# A lower bound that keeps the on-site repulsion, by freezing one spin at a time: H₇⁻ on a triangular lattice with spacing 0.85 Å

H₇⁻, on the sites (0,3), (1,0), (1,1), (1,2), (2,0), (2,1), (3,0) of a triangular lattice (axes at 60°) with spacing 0.85 Å. We keep all 8 electrons, in 7 atom-centred combinations of RHF/6-31G orbitals. They are 1 = s(H1), 2 = s(H2), 3 = s(H3), 4 = s(H4), 5 = s(H5), 6 = s(H6), 7 = s(H7). Only the Coulomb integrals (pp|qq) are kept, and the mean field of the others is included in h.

H = Σ h_pq E_pq + ½ Σ (pq|rs) (E_pq E_rs − δ_qr E_ps), where E_pq = a†_p↑ a_q↑ + a†_p↓ a_q↓. It is defined by these rounded integrals, in units of 5 millihartree, with h_pq = h_qp and (pq|rs) = (qp|rs) = (rs|pq). Any others are zero.
h11 = −414, h22 = −480, h33 = −618, h44 = −553, h55 = −585, h66 = −602, h77 = −473, h12 = −5, h14 = −74, h15 = 5, h16 = 25, h17 = −9, h23 = −58, h24 = 12, h25 = −58, h26 = 20, h27 = 7, h34 = −63, h35 = −59, h36 = −57, h37 = 21, h45 = 14, h46 = −77, h47 = 14, h56 = −59, h57 = −57, h67 = −59
(11|11) = 128, (11|22) = 43, (11|33) = 63, (11|44) = 91, (11|55) = 43, (11|66) = 55, (11|77) = 38, (22|22) = 157, (22|33) = 95, (22|44) = 54, (22|55) = 95, (22|66) = 61, (22|77) = 52, (33|33) = 188, (33|44) = 103, (33|55) = 98, (33|66) = 97, (33|77) = 60, (44|44) = 198, (44|55) = 64, (44|66) = 105, (44|77) = 55, (55|55) = 192, (55|66) = 98, (55|77) = 94, (66|66) = 189, (66|77) = 94, (77|77) = 152

Proved bounds are rounded outwards, gaps and percentages come from the printed bounds, and a number after “at most” is rounded up. Means, estimates and other approximate numbers below are rounded one at a time, so a list of them can miss its exact total in the last digit, and one that shows as zero may just be small.

The aim is to bound the lowest energy E of 8 electrons from below, by an argument whose matrices have only one row for each orbital. Write n1 = E_11, T12 = E_12 + E_21 and so on, and |A|² = A†A.

## A trial state

For an upper bound use a Gutzwiller state ψ. Start from the determinant with these molecular orbitals, given as unnormalized combinations of orbitals 1 to 7:
two electrons in each of (0, −3, 45, 41, 14, 50, 1), (1, 50, 20, −12, 27, −13, −3), (2, −4, −15, −10, 25, 14, 50) and (50, 4, −4, 19, −3, −10, 5)
Expand it in occupations of the original orbitals, and multiply each term by g_p for every doubly occupied p, with g = (0.8, 0.75, 0.85, 0.85, 0.85, 0.85, 0.75).
Summing exactly over its 1225 determinants gives, for the occupations and the main hops,
⟨n1⟩ ≈ 1.60, ⟨n2⟩ ≈ 1.20, ⟨n3⟩ ≈ 1.02, ⟨n4⟩ ≈ 0.94, ⟨n5⟩ ≈ 0.88, ⟨n6⟩ ≈ 1.08, ⟨n7⟩ ≈ 1.29, ⟨T14⟩ ≈ 1.24, ⟨T16⟩ ≈ −0.71, ⟨T23⟩ ≈ 0.98, ⟨T24⟩ ≈ −0.51, ⟨T25⟩ ≈ 1.21, ⟨T26⟩ ≈ −0.89, ⟨T34⟩ ≈ 0.94, ⟨T35⟩ ≈ 0.54, ⟨T36⟩ ≈ 0.90, ⟨T37⟩ ≈ −0.93, ⟨T45⟩ ≈ −0.38, ⟨T46⟩ ≈ 0.98, ⟨T47⟩ ≈ −0.34, ⟨T56⟩ ≈ 0.50, ⟨T57⟩ ≈ 1.29, ⟨T67⟩ ≈ 0.76
The one-electron part of H has the mean −4822.544 and the repulsion 2147.213, both rounded up, so E ≤ −2675.33.

## Dropping the fluctuations

Measure the charges from round values near their means, δn = n − (1.6, 1.2, 1, 0.9, 0.9, 1.1, 1.3), and let W = ½ Σ (pp|qq) δn_p δn_q, summed over all p and q. Then
H − W = −2687.495 + 71.9 n1 + 62.5 n2 + 56.4 n3 + 84.2 n4 + 60.2 n5 + 74.5 n6 + 69.3 n7 − 5 T12 − 74 T14 + 5 T15 + 25 T16 − 9 T17 − 58 T23 + 12 T24 − 58 T25 + 20 T26 + 7 T27 − 63 T34 − 59 T35 − 57 T36 + 21 T37 + 14 T45 − 77 T46 + 14 T47 − 59 T56 − 57 T57 − 59 T67
Call the matrix of this one-electron operator F. Its eigenvalues, rounded down and checked exactly, are −109.42, −15.94, 4.9, 57.56, 152.52, 170.74 and 218.6. The Coulomb matrix (pp|qq) is positive definite, so dropping W and filling the lowest levels gives Onsager's bound, E ≥ −2687.495 − 2·109.42 − 2·15.94 + 2·4.9 + 2·57.56 = −2813.295.

That is about 137.97 below the upper bound, and ⟨W⟩ in ψ accounts for 128.07 of it, because hopping keeps the charges fluctuating:
⟨δn1²⟩ ≈ 0.29, ⟨δn2²⟩ ≈ 0.41, ⟨δn3²⟩ ≈ 0.45, ⟨δn4²⟩ ≈ 0.45, ⟨δn5²⟩ ≈ 0.43, ⟨δn6²⟩ ≈ 0.45, ⟨δn7²⟩ ≈ 0.39

## How much on-site repulsion can be kept

The next argument can handle on-site terms ½ u_p δn_p², so take as much of them out of W as leaves the rest a sum of squares. Then Σ u_p c_p² can't exceed Σ (pp|qq) c_p c_q for any charges c that add up to zero. The tightest limits from moving one charge between two orbitals, along with the tightest for each orbital, are
u1 + u4 ≤ 144, u2 + u3 ≤ 155, u2 + u5 ≤ 159, u4 + u6 ≤ 177, u5 + u7 ≤ 156, u6 + u7 ≤ 153
W is smallest on a pattern of charges near c = (−4, 2, −1, 4, −1, −3, 3), which gives the limit 16 u1 + 4 u2 + u3 + 16 u4 + u5 + 9 u6 + 9 u7 ≤ 3159.
Each unit of u_p gains about ½ ⟨δn_p²⟩, and the estimates here use unrounded values. Equal values can go up to about 56.2, for an estimated gain of 80.5. By this estimate, it is better to spend where the fluctuation is largest for its coefficient in these limits. Within the limits from every possible c, we maximize a weighted sum of the √(u_p + ū), where ū is the limit for equal values. We try weighting by the fluctuations, and then by how fast each u_p raises the next argument's bound, and keep the u with the higher bound. Tuning numerically gives
u = (46, 58, 68, 56, 74, 64, 50), with an estimated gain of 86.4.
With these values, the rest of W is smallest on a pattern of charges near c = (0, −1, −1, 1, 3, −1, −1), which gives the limit u2 + u3 + u4 + 9 u5 + u6 + u7 ≤ 970.
The δn add up to zero, so eliminate δn7 from W′ = W − ½ Σ u_p δn_p² and complete the square in each of the others in turn. The weights are about 54, 34, 11, 1.8, 0.32 and 1.0, all positive, so W′ ≥ 0, and dropping it leaves a Hubbard model.

## Freezing one spin at a time

Let z_p = n_p − 1 and s_pσ = 2 a†_pσ a_pσ − 1, which is ±1. Then ½ u_p z_p² = Δ_p (1 + s_p↑ s_p↓), with Δ = u/4. Following Langer and Mattis, give half of this interaction to each spin. The up electrons then move in a potential ±Δ_p that the down electrons set:
K↑ = Σ M_pq (a†_p↑ a_q↑ − ½ δ_pq), with M_pq = f_pq + δ_pq Δ_p s_p↓,
and likewise for K↓. Off the diagonal, f = F. On it, f_pp = F_pp − u_p z̄_p − μ − v_p, where z̄ = z − δn is roughly the mean of z, and μ is a chemical potential, which is tuned, and usually puts zero between the filled and empty eigenvalues of f, or near a half-filled one. The terms v_p z_p are held back to cancel ones that the squares will produce, so v is adjusted to match those, both before and after the squares are rounded. Take
Δ = (11.5, 14.5, 17, 14, 18.5, 16, 12.5)
z̄ = (0.6, 0.2, 0, −0.1, −0.1, 0.1, 0.3)
μ = 93
v = (−7, −2.6, 0, 0.8, 2.3, −0.3, −3.5)
Then f has the diagonal (−41.7, −39.5, −36.6, −4, −27.7, −24.6, −35.2). The constant gains tr F + Σ Δ + ½ Σ u z̄² + μ Σ z, and becomes −2687.495 + 479 + 104 + 12.66 + 93 = −1998.835. So
H ≥ K↑ + K↓ − 1998.835 − 7 z1 − 2.6 z2 + 0.8 z4 + 2.3 z5 − 0.3 z6 − 3.5 z7

For two vectors χ and φ, let C = Σ χ_p a_p↑ and B = Σ (Mφ)_p a_p↑. The s_p↓ commute with every a_q↑, so B†B + BB† is just |Mφ|², and the terms with six fermion operators cancel between these two squares:
|wC + B|² + |wC† − B†|² = w² |χ|² + |Mφ|² + w ([C†, B] + [B†, C])
If the χ and φ run over dual bases, the commutators add up to 4K↑. Since s² = 1, |Mφ|² = φ·Qφ + 2 Σ Δ_p φ_p (fφ)_p s_p↓, where Q = f² + Δ². So, dividing by 4w and adding the two spins,
K↑ + K↓ ≥ −Σ (w |χ|² + φ·Qφ/w)/2 − Σ r_p z_p, with r_p = Δ_p Σ φ_p (fφ)_p/w,
where the unlabelled sums run over the basis, and each member has its own w > 0. Call the first sum the cost. The lower triangle of Q, rounded, is
1: 8103
2: −335, 9117
3: 3043, 6087, 16133
4: 1341, 1248, 5719, 16122
5: −2055, 5884, 8442, 5952, 14906
6: 4177, 3984, 9421, 2531, 7699, 18026
7: −2139, 598, 3930, 2623, 5572, 4531, 8892

## Choosing the basis

The simplest choice makes χ = φ each orbital in turn, with w = √Q_pp. The cost is then about 90.0 + 95.5 + 127.0 + 127.0 + 122.1 + 134.3 + 94.3 = 790.2, which would give about −2789.0 if the terms in z still cancelled. That wastes the off-diagonal part of Q. Replacing the basis vector φ⁽ᵏ⁾ by φ⁽ᵏ⁾ − x φ⁽ʲ⁾, and χ⁽ʲ⁾ by χ⁽ʲ⁾ + x χ⁽ᵏ⁾, keeps the bases dual. To second order it is best at x = Q_jk/(w_j (w_j + w_k)), where it gains Q_jk²/(2 w_j w_k (w_j + w_k)). These are the pairs with a Q_jk that is not rounded to zero, or the twelve largest if there are more, worked out from the unrounded Q.

| j, k | x | estimated gain |
| --- | --- | --- |
| 1, 6 | 0.21 | 3.22 |
| 2, 3 | 0.29 | 6.87 |
| 2, 5 | 0.28 | 6.82 |
| 2, 6 | 0.18 | 2.69 |
| 3, 4 | 0.18 | 3.99 |
| 3, 5 | 0.27 | 9.22 |
| 3, 6 | 0.28 | 9.96 |
| 3, 7 | 0.14 | 2.91 |
| 4, 5 | 0.19 | 4.59 |
| 5, 6 | 0.25 | 7.05 |
| 5, 7 | 0.21 | 6.23 |
| 6, 7 | 0.15 | 3.55 |

No basis can bring the cost below the trace of √Q, which is about 724.8. That is reached when Σ w χχᵀ = √Q, so take the χ from completing squares in √Q, which to first order gives the x above. We choose the basis before the last adjustment of v, and so with a Q slightly different from the one shown. The dual vectors φ form a triangular matrix. Round it to one decimal, move entries below its diagonal by 0.1 where that lowers the cost, and drop those that gain almost nothing. The χ are then the exact duals of the φ, and are shown rounded. Each w is near √(φ·Qφ/|χ|²), and each cost (w |χ|² + φ·Qφ/w)/2 is rounded up.

| φ | χ | φ·Qφ | w | cost |
| --- | --- | --- | --- | --- |
| (1, 0, 0, 0, 0, 0, 0) | (1, 0, 0.2, 0.04, −0.152, 0.21, −0.189) | 8103 | 84 | 96.31 |
| (0, 1, 0, 0, 0, 0, 0) | (0, 1, 0.3, −0.04, 0.252, 0.1104, −0.0086) | 9117 | 88 | 103.17 |
| (−0.2, −0.3, 1, 0, 0, 0, 0) | (0, 0, 1, 0.2, 0.24, 0.25, 0.17) | 12368 | 102 | 121.27 |
| (0, 0.1, −0.2, 1, 0, 0, 0) | (0, 0, 0, 1, 0.2, 0.04, 0.044) | 14577 | 118 | 123.34 |
| (0.2, −0.2, −0.2, −0.2, 1, 0, 0) | (0, 0, 0, 0, 1, 0.2, 0.22) | 8672 | 89 | 97.16 |
| (−0.2, 0, −0.2, 0, −0.2, 1, 0) | (0, 0, 0, 0, 0, 1, 0.1) | 11828 | 108 | 109.3 |
| (0.2, 0.1, −0.1, 0, −0.2, −0.1, 1) | (0, 0, 0, 0, 0, 0, 1) | 5848 | 76 | 76.48 |

They give r ≈ (−6.94, −2.64, 0.00, 0.84, 2.36, −0.27, −3.47). Since |z_p| ≤ 1, what is left of Σ (v_p − r_p) z_p is at least −0.26. Hence
E ≥ −1998.835 − 96.31 − 103.17 − 121.27 − 123.34 − 97.16 − 109.3 − 76.48 − 0.26 = −2726.125
which closes 63% of the gap between Onsager's bound and the upper bound.

## Where the slack is

The lower bound is at most 50.80 below the upper bound. Evaluating each nonnegative part in ψ shows where that slack lies.

| part | slack |
| --- | --- |
| W′, the repulsion that was dropped | 41.69 |
| the squares of the first row | 0.91 |
| the squares of the second row | 0.99 |
| the squares of the third row | 1.15 |
| the squares of the fourth row | 0.88 |
| the squares of the fifth row | 1.75 |
| the squares of the sixth row | 2.02 |
| the squares of the seventh row | 1.13 |
| rounding, and the leftover terms in z | 0.28 |

## Result

So, rounding outwards, −2726.13 ≤ E ≤ −2675.33 is proved for this Hamiltonian. The window is 50.80 wide (about 254 millihartree). Diagonalizing in floating point gives E ≈ −2677.72, which isn't part of the proof.

# The same method for H₇⁻ on a triangular lattice with spacing 1.05 Å

H₇⁻, on the sites (0,3), (1,0), (1,1), (1,2), (2,0), (2,1), (3,0) of a triangular lattice (axes at 60°) with spacing 1.05 Å. We keep all 8 electrons, in 7 atom-centred combinations of RHF/6-31G orbitals. They are 1 = s(H1), 2 = s(H2), 3 = s(H3), 4 = s(H4), 5 = s(H5), 6 = s(H6), 7 = s(H7). Only the Coulomb integrals (pp|qq) are kept, and the mean field of the others is included in h.

H = Σ h_pq E_pq + ½ Σ (pq|rs) (E_pq E_rs − δ_qr E_ps), where E_pq = a†_p↑ a_q↑ + a†_p↓ a_q↓. It is defined by these rounded integrals, in units of 5 millihartree, with h_pq = h_qp and (pq|rs) = (qp|rs) = (rs|pq). Any others are zero.
h11 = −378, h22 = −438, h33 = −549, h44 = −498, h55 = −524, h66 = −540, h77 = −433, h12 = −2, h13 = 1, h14 = −52, h16 = 17, h17 = −5, h23 = −43, h24 = 7, h25 = −43, h26 = 13, h27 = 7, h34 = −44, h35 = −39, h36 = −40, h37 = 14, h45 = 11, h46 = −52, h47 = 8, h56 = −39, h57 = −43, h67 = −43
(11|11) = 128, (11|22) = 36, (11|33) = 54, (11|44) = 82, (11|55) = 36, (11|66) = 47, (11|77) = 32, (22|22) = 150, (22|33) = 83, (22|44) = 46, (22|55) = 84, (22|66) = 52, (22|77) = 45, (33|33) = 172, (33|44) = 88, (33|55) = 84, (33|66) = 84, (33|77) = 52, (44|44) = 176, (44|55) = 54, (44|66) = 89, (44|77) = 47, (55|55) = 174, (55|66) = 84, (55|77) = 84, (66|66) = 170, (66|77) = 83, (77|77) = 147

The aim is to bound the lowest energy E of 8 electrons from below, by an argument whose matrices have only one row for each orbital.

## A trial state

For an upper bound use a Gutzwiller state ψ. Start from the determinant with these molecular orbitals, given as unnormalized combinations of orbitals 1 to 7:
two electrons in each of (0, −3, 44, 39, 9, 50, 2), (1, 50, 20, −10, 27, −12, −3), (2, −4, −15, −10, 26, 14, 50) and (50, 3, −5, 19, −1, −10, 4)
Expand it in occupations of the original orbitals, and multiply each term by g_p for every doubly occupied p, with g = (0.75, 0.7, 0.75, 0.8, 0.8, 0.8, 0.7).
Summing exactly over its 1225 determinants gives, for the occupations and the main hops,
⟨n1⟩ ≈ 1.59, ⟨n2⟩ ≈ 1.21, ⟨n3⟩ ≈ 1.01, ⟨n4⟩ ≈ 0.92, ⟨n5⟩ ≈ 0.89, ⟨n6⟩ ≈ 1.12, ⟨n7⟩ ≈ 1.26, ⟨T14⟩ ≈ 1.28, ⟨T16⟩ ≈ −0.71, ⟨T23⟩ ≈ 1.00, ⟨T25⟩ ≈ 1.24, ⟨T26⟩ ≈ −0.83, ⟨T34⟩ ≈ 0.92, ⟨T35⟩ ≈ 0.41, ⟨T36⟩ ≈ 0.95, ⟨T37⟩ ≈ −0.87, ⟨T45⟩ ≈ −0.39, ⟨T46⟩ ≈ 0.96, ⟨T56⟩ ≈ 0.38, ⟨T57⟩ ≈ 1.32, ⟨T67⟩ ≈ 0.80
The one-electron part of H has the mean −4223.58 and the repulsion 1878.93, both rounded up, so E ≤ −2344.65.

## Dropping the fluctuations

Measure the charges from round values near their means, δn = n − (1.6, 1.2, 1, 0.9, 0.9, 1.1, 1.3), and let W = ½ Σ (pp|qq) δn_p δn_q, summed over all p and q. Then
H − W = −2381.985 + 59.5 n1 + 40.3 n2 + 37.8 n3 + 54.4 n4 + 38.2 n5 + 47.2 n6 + 51 n7 − 2 T12 + T13 − 52 T14 + 17 T16 − 5 T17 − 43 T23 + 7 T24 − 43 T25 + 13 T26 + 7 T27 − 44 T34 − 39 T35 − 40 T36 + 14 T37 + 11 T45 − 52 T46 + 8 T47 − 39 T56 − 43 T57 − 43 T67
Its eigenvalues, rounded down and checked exactly, are −79.7, −11.87, −0.35, 44.53, 106.5, 119.32 and 149.94. The Coulomb matrix (pp|qq) is positive definite, so dropping W and filling the lowest levels gives Onsager's bound, E ≥ −2381.985 − 2·79.7 − 2·11.87 − 2·0.35 + 2·44.53 = −2476.765.

That is about 132.12 below the upper bound, and ⟨W⟩ in ψ accounts for 117.91 of it, because hopping keeps the charges fluctuating:
⟨δn1²⟩ ≈ 0.29, ⟨δn2²⟩ ≈ 0.38, ⟨δn3²⟩ ≈ 0.42, ⟨δn4²⟩ ≈ 0.43, ⟨δn5²⟩ ≈ 0.41, ⟨δn6²⟩ ≈ 0.43, ⟨δn7²⟩ ≈ 0.38

## How much on-site repulsion can be kept

The next argument can handle on-site terms ½ u_p δn_p², so take as much of them out of W as leaves the rest a sum of squares. Then Σ u_p c_p² can't exceed Σ (pp|qq) c_p c_q for any charges c that add up to zero. The tightest limits from moving one charge between two orbitals, along with the tightest for each orbital, are
u1 + u4 ≤ 140, u2 + u3 ≤ 156, u2 + u5 ≤ 156, u4 + u6 ≤ 168, u5 + u7 ≤ 153, u6 + u7 ≤ 151
W is smallest on a pattern of charges near c = (−3, 1, 0, 3, −1, −2, 2), which gives the limit 9 u1 + u2 + 9 u4 + u5 + 4 u6 + 4 u7 ≤ 1620.
Equal values can go up to about 57.1, for an estimated gain of 78.0. Tuning numerically gives
u = (46, 60, 68, 58, 70, 62, 54), with an estimated gain of 82.5.
With these values, the rest of W is smallest on a pattern of charges near c = (1, −1, 3, −2, −2, 0, 1), which gives the limit u1 + u2 + 9 u3 + 4 u4 + 4 u5 + u7 ≤ 1305.
The δn add up to zero, so eliminate δn7 from W′ = W − ½ Σ u_p δn_p² and complete the square in each of the others in turn. The weights are about 56, 34, 11, 1.2, 0.60 and 0.77, all positive, so W′ ≥ 0, and dropping it leaves a Hubbard model.

## Freezing one spin at a time

Take
Δ = (11.5, 15, 17, 14.5, 17.5, 15.5, 13.5)
z̄ = (0.6, 0.2, 0, −0.1, −0.1, 0.1, 0.3)
μ = 65
v = (−6.7, −3.5, −0.3, 0.4, 1.8, −1, −2.8)
Then f has the diagonal (−26.4, −33.2, −26.9, −5.2, −21.6, −23, −27.4). The constant gains tr F + Σ Δ + ½ Σ u z̄² + μ Σ z, and becomes −2381.985 + 328.4 + 104.5 + 12.86 + 65 = −1871.225. So
H ≥ K↑ + K↓ − 1871.225 − 6.7 z1 − 3.5 z2 − 0.3 z3 + 0.4 z4 + 1.8 z5 − z6 − 2.8 z7

The lower triangle of Q, rounded, is
1: 3852
2: −102, 5296
3: 1571, 3529, 8116
4: 661, 634, 2822, 7815
5: −973, 3302, 4215, 2804, 7634
6: 2013, 1967, 4661, 1660, 4017, 8901
7: −878, 330, 1979, 1195, 3025, 2874, 4965

## Choosing the basis

The simplest choice makes χ = φ each orbital in turn, with w = √Q_pp. The cost is then about 62.1 + 72.8 + 90.1 + 88.4 + 87.4 + 94.3 + 70.5 = 565.6, which would give about −2436.8 if the terms in z still cancelled. That wastes the off-diagonal part of Q. These are the pairs with a Q_jk that is not rounded to zero, or the twelve largest if there are more, worked out from the unrounded Q.

| j, k | x | estimated gain |
| --- | --- | --- |
| 1, 6 | 0.21 | 2.21 |
| 2, 3 | 0.30 | 5.83 |
| 2, 5 | 0.28 | 5.35 |
| 2, 6 | 0.16 | 1.69 |
| 3, 4 | 0.18 | 2.80 |
| 3, 5 | 0.26 | 6.36 |
| 3, 6 | 0.28 | 6.93 |
| 3, 7 | 0.14 | 1.92 |
| 4, 5 | 0.18 | 2.90 |
| 5, 6 | 0.25 | 5.39 |
| 5, 7 | 0.22 | 4.71 |
| 6, 7 | 0.18 | 3.77 |

No basis can bring the cost below the trace of √Q, which is about 517.6. That is reached when Σ w χχᵀ = √Q, so take the χ from completing squares in √Q, which to first order gives the x above.

| φ | χ | φ·Qφ | w | cost |
| --- | --- | --- | --- | --- |
| (1, 0, 0, 0, 0, 0, 0) | (1, 0, 0.2, 0.04, −0.156, 0.209, −0.169) | 3852 | 58 | 66.22 |
| (0, 1, 0, 0, 0, 0, 0) | (0, 1, 0.3, 0.06, 0.266, 0.113, −0.094) | 5296 | 67 | 79.26 |
| (−0.2, −0.3, 1, 0, 0, 0, 0) | (0, 0, 1, 0.2, 0.22, 0.244, 0.193) | 5988 | 71 | 84.25 |
| (0, 0, −0.2, 1, 0, 0, 0) | (0, 0, 0, 1, 0.1, 0.02, 0.024) | 7011 | 83 | 84.2 |
| (0.2, −0.2, −0.2, −0.1, 1, 0, 0) | (0, 0, 0, 0, 1, 0.2, 0.24) | 4722 | 66 | 72 |
| (−0.2, 0, −0.2, 0, −0.2, 1, 0) | (0, 0, 0, 0, 0, 1, 0.2) | 5794 | 75 | 77.63 |
| (0.2, 0.2, −0.1, 0, −0.2, −0.2, 1) | (0, 0, 0, 0, 0, 0, 1) | 3058.3 | 55 | 55.31 |

They give r ≈ (−6.723, −3.493, −0.286, 0.442, 1.848, −1.030, −2.749). Since |z_p| ≤ 1, what is left of Σ (v_p − r_p) z_p is at least −0.22. Hence
E ≥ −1871.225 − 66.22 − 79.26 − 84.25 − 84.2 − 72 − 77.63 − 55.31 − 0.22 = −2390.315
which closes 65% of the gap between Onsager's bound and the upper bound.

## Where the slack is

The lower bound is at most 45.67 below the upper bound.

| part | slack |
| --- | --- |
| W′, the repulsion that was dropped | 35.41 |
| the squares of the first row | 1.21 |
| the squares of the second row | 1.30 |
| the squares of the third row | 1.40 |
| the squares of the fourth row | 0.94 |
| the squares of the fifth row | 2.03 |
| the squares of the sixth row | 1.73 |
| the squares of the seventh row | 1.37 |
| rounding, and the leftover terms in z | 0.27 |
| rounding of the total and of the rows above | 0.01 |

## Result

So, rounding outwards, −2390.32 ≤ E ≤ −2344.65 is proved for this Hamiltonian. The window is 45.67 wide (about 228 millihartree). Diagonalizing in floating point gives E ≈ −2347.20, which isn't part of the proof.

# The same method for H₇⁻ on a triangular lattice with spacing 1.90 Å

H₇⁻, on the sites (0,3), (1,0), (1,1), (1,2), (2,0), (2,1), (3,0) of a triangular lattice (axes at 60°) with spacing 1.90 Å. We keep all 8 electrons, in 7 atom-centred combinations of RHF/6-31G orbitals. They are 1 = s(H1), 2 = s(H2), 3 = s(H3), 4 = s(H4), 5 = s(H5), 6 = s(H6), 7 = s(H7). Only the Coulomb integrals (pp|qq) are kept, and the mean field of the others is included in h.

H = Σ h_pq E_pq + ½ Σ (pq|rs) (E_pq E_rs − δ_qr E_ps), where E_pq = a†_p↑ a_q↑ + a†_p↓ a_q↓. It is defined by these rounded integrals, in units of 5 millihartree, with h_pq = h_qp and (pq|rs) = (qp|rs) = (rs|pq). Any others are zero.
h11 = −276, h22 = −319, h33 = −382, h44 = −352, h55 = −369, h66 = −378, h77 = −317, h12 = −1, h13 = 2, h14 = −16, h15 = −1, h16 = 4, h17 = −1, h23 = −14, h24 = 2, h25 = −15, h26 = 4, h27 = 3, h34 = −14, h35 = −12, h36 = −13, h37 = 4, h45 = 3, h46 = −15, h47 = 3, h56 = −12, h57 = −15, h67 = −14
(11|11) = 119, (11|22) = 21, (11|33) = 32, (11|44) = 55, (11|55) = 21, (11|66) = 28, (11|77) = 19, (22|22) = 125, (22|33) = 54, (22|44) = 28, (22|55) = 55, (22|66) = 32, (22|77) = 28, (33|33) = 134, (33|44) = 55, (33|55) = 53, (33|66) = 54, (33|77) = 32, (44|44) = 133, (44|55) = 32, (44|66) = 55, (44|77) = 28, (55|55) = 136, (55|66) = 53, (55|77) = 55, (66|66) = 132, (66|77) = 54, (77|77) = 125

The aim is to bound the lowest energy E of 8 electrons from below, by an argument whose matrices have only one row for each orbital.

## A trial state

For an upper bound use a Gutzwiller state ψ. Start from the determinant with these molecular orbitals, given as unnormalized combinations of orbitals 1 to 7:
two electrons in each of (0, −1, 19, 13, 3, 20, 0), (0, 20, 6, −2, 9, −4, −1), (0, −1, −5, −3, 9, 5, 20) and (20, 1, −3, 8, 0, −3, 1)
Expand it in occupations of the original orbitals, and multiply each term by g_p for every doubly occupied p, with g = (0.35, 0.35, 0.45, 0.6, 0.5, 0.45, 0.35).
Summing exactly over its 1225 determinants gives, for the occupations and the main hops,
⟨n1⟩ ≈ 1.29, ⟨n2⟩ ≈ 1.22, ⟨n3⟩ ≈ 1.11, ⟨n4⟩ ≈ 1.05, ⟨n5⟩ ≈ 0.98, ⟨n6⟩ ≈ 1.13, ⟨n7⟩ ≈ 1.21, ⟨T14⟩ ≈ 1.35, ⟨T23⟩ ≈ 0.70, ⟨T25⟩ ≈ 1.08, ⟨T34⟩ ≈ 0.67, ⟨T35⟩ ≈ 0.25, ⟨T36⟩ ≈ 0.94, ⟨T46⟩ ≈ 0.67, ⟨T56⟩ ≈ 0.25, ⟨T57⟩ ≈ 1.09, ⟨T67⟩ ≈ 0.69
The one-electron part of H has the mean −2838.473 and the repulsion 1230.353, both rounded up, so E ≤ −1608.12.

## Dropping the fluctuations

Measure the charges from round values near their means, δn = n − (1.3, 1.2, 1.1, 1.1, 1, 1.1, 1.2), and let W = ½ Σ (pp|qq) δn_p δn_q, summed over all p and q. Then
H − W = −1667.62 + 14.7 n1 + 9.8 n2 + 16.1 n3 + 19.5 n4 + 10.1 n5 + 13.7 n6 + 9.2 n7 − T12 + 2 T13 − 16 T14 − T15 + 4 T16 − T17 − 14 T23 + 2 T24 − 15 T25 + 4 T26 + 3 T27 − 14 T34 − 12 T35 − 13 T36 + 4 T37 + 3 T45 − 15 T46 + 3 T47 − 12 T56 − 15 T57 − 14 T67
Its eigenvalues, rounded down and checked exactly, are −26.36, −4.31, −3.44, 10.61, 32.81, 38.17 and 45.58. The Coulomb matrix (pp|qq) is positive definite, so dropping W and filling the lowest levels gives Onsager's bound, E ≥ −1667.62 − 2·26.36 − 2·4.31 − 2·3.44 + 2·10.61 = −1714.62.

That is about 106.50 below the upper bound, and ⟨W⟩ in ψ accounts for 77.55 of it, because hopping keeps the charges fluctuating:
⟨δn1²⟩ ≈ 0.26, ⟨δn2²⟩ ≈ 0.25, ⟨δn3²⟩ ≈ 0.29, ⟨δn4²⟩ ≈ 0.30, ⟨δn5²⟩ ≈ 0.25, ⟨δn6²⟩ ≈ 0.29, ⟨δn7²⟩ ≈ 0.25

## How much on-site repulsion can be kept

The next argument can handle on-site terms ½ u_p δn_p², so take as much of them out of W as leaves the rest a sum of squares. Then Σ u_p c_p² can't exceed Σ (pp|qq) c_p c_q for any charges c that add up to zero. The tightest limits from moving one charge between two orbitals, along with the tightest for each orbital, are
u1 + u4 ≤ 142, u2 + u3 ≤ 151, u2 + u5 ≤ 151, u4 + u6 ≤ 155, u5 + u7 ≤ 151, u6 + u7 ≤ 149
W is smallest on a pattern of charges near c = (−1, 0, 0, 2, 0, −2, 1), which gives the limit u1 + 4 u4 + 4 u6 + u7 ≤ 614.
Equal values can go up to about 60.6, for an estimated gain of 56.9. Tuning numerically gives
u = (50, 66, 64, 62, 66, 60, 64), with an estimated gain of 58.0.
With these values, the rest of W is smallest on a pattern of charges near c = (−2, 1, −3, 4, 1, −2, 1), which gives the limit 4 u1 + u2 + 9 u3 + 16 u4 + u5 + 4 u6 + u7 ≤ 2246.
The δn add up to zero, so eliminate δn7 from W′ = W − ½ Σ u_p δn_p² and complete the square in each of the others in turn. The weights are about 46, 25, 8.9, 1.2, 1.3 and 1.0, all positive, so W′ ≥ 0, and dropping it leaves a Hubbard model.

## Freezing one spin at a time

Take
Δ = (12.5, 16.5, 16, 15.5, 16.5, 15, 16)
z̄ = (0.3, 0.2, 0.1, 0.1, 0, 0.1, 0.2)
μ = 17
v = (−6, −5.6, −0.3, −0.3, 0.4, −1, −5.4)
Then f has the diagonal (−11.3, −14.8, −7, −3.4, −7.3, −8.3, −15.2). The constant gains tr F + Σ Δ + ½ Σ u z̄² + μ Σ z, and becomes −1667.62 + 93.1 + 108 + 5.78 + 17 = −1443.74. So
H ≥ K↑ + K↓ − 1443.74 − 6 z1 − 5.6 z2 − 0.3 z3 − 0.3 z4 + 0.4 z5 − z6 − 5.4 z7

The lower triangle of Q, rounded, is
1: 563
2: −6, 942
3: 157, 415, 1030
4: 139, 80, 257, 951
5: −71, 414, 434, 257, 1074
6: 158, 194, 449, 224, 444, 1060
7: −58, 30, 187, 75, 423, 420, 943

## Choosing the basis

The simplest choice makes χ = φ each orbital in turn, with w = √Q_pp. The cost is then about 23.7 + 30.7 + 32.1 + 30.8 + 32.8 + 32.6 + 30.7 = 213.4, which would give about −1657.1 if the terms in z still cancelled. That wastes the off-diagonal part of Q. These are the pairs with a Q_jk that is not rounded to zero, or the twelve largest if there are more, worked out from the unrounded Q.

| j, k | x | estimated gain |
| --- | --- | --- |
| 2, 3 | 0.22 | 1.39 |
| 2, 5 | 0.21 | 1.34 |
| 2, 6 | 0.10 | 0.30 |
| 3, 4 | 0.13 | 0.53 |
| 3, 5 | 0.21 | 1.38 |
| 3, 6 | 0.22 | 1.49 |
| 3, 7 | 0.09 | 0.28 |
| 4, 5 | 0.13 | 0.51 |
| 4, 6 | 0.11 | 0.39 |
| 5, 6 | 0.21 | 1.42 |
| 5, 7 | 0.20 | 1.40 |
| 6, 7 | 0.20 | 1.39 |

No basis can bring the cost below the trace of √Q, which is about 202.6. That is reached when Σ w χχᵀ = √Q, so take the χ from completing squares in √Q, which to first order gives the x above.

| φ | χ | φ·Qφ | w | cost |
| --- | --- | --- | --- | --- |
| (1, 0, 0, 0, 0, 0, 0) | (1, 0, 0.1, 0.11, −0.079, 0.104, −0.095) | 563 | 23 | 24.3 |
| (0, 1, 0, 0, 0, 0, 0) | (0, 1, 0.2, 0.02, 0.222, 0.084, −0.039) | 942.3 | 29 | 32.18 |
| (−0.1, −0.2, 1, 0, 0, 0, 0) | (0, 0, 1, 0.1, 0.11, 0.222, 0.066) | 875.5 | 29 | 30.7 |
| (−0.1, 0, −0.1, 1, 0, 0, 0) | (0, 0, 0, 1, 0.1, 0.02, 0.024) | 891 | 30 | 30.02 |
| (0.1, −0.2, −0.1, −0.1, 1, 0, 0) | (0, 0, 0, 0, 1, 0.2, 0.24) | 838 | 28 | 30.34 |
| (−0.1, 0, −0.2, 0, −0.2, 1, 0) | (0, 0, 0, 0, 0, 1, 0.2) | 799 | 28 | 28.83 |
| (0.1, 0.1, 0, 0, −0.2, −0.2, 1) | (0, 0, 0, 0, 0, 0, 1) | 709 | 27 | 26.63 |

They give r ≈ (−6.032, −5.665, −0.239, −0.358, 0.442, −0.967, −5.452). Since |z_p| ≤ 1, what is left of Σ (v_p − r_p) z_p is at least −0.35. Hence
E ≥ −1443.74 − 24.3 − 32.18 − 30.7 − 30.02 − 30.34 − 28.83 − 26.63 − 0.35 = −1647.09
which closes 63% of the gap between Onsager's bound and the upper bound.

## Where the slack is

The lower bound is at most 38.97 below the upper bound.

| part | slack |
| --- | --- |
| W′, the repulsion that was dropped | 19.59 |
| the squares of the first row | 1.53 |
| the squares of the second row | 2.92 |
| the squares of the third row | 3.67 |
| the squares of the fourth row | 2.72 |
| the squares of the fifth row | 2.65 |
| the squares of the sixth row | 3.14 |
| the squares of the seventh row | 2.33 |
| rounding, and the leftover terms in z | 0.43 |
| rounding of the total and of the rows above | −0.01 |

## Result

So −1647.09 ≤ E ≤ −1608.12 is proved for this Hamiltonian. The window is 38.97 wide (about 195 millihartree). Diagonalizing in floating point gives E ≈ −1611.00, which isn't part of the proof.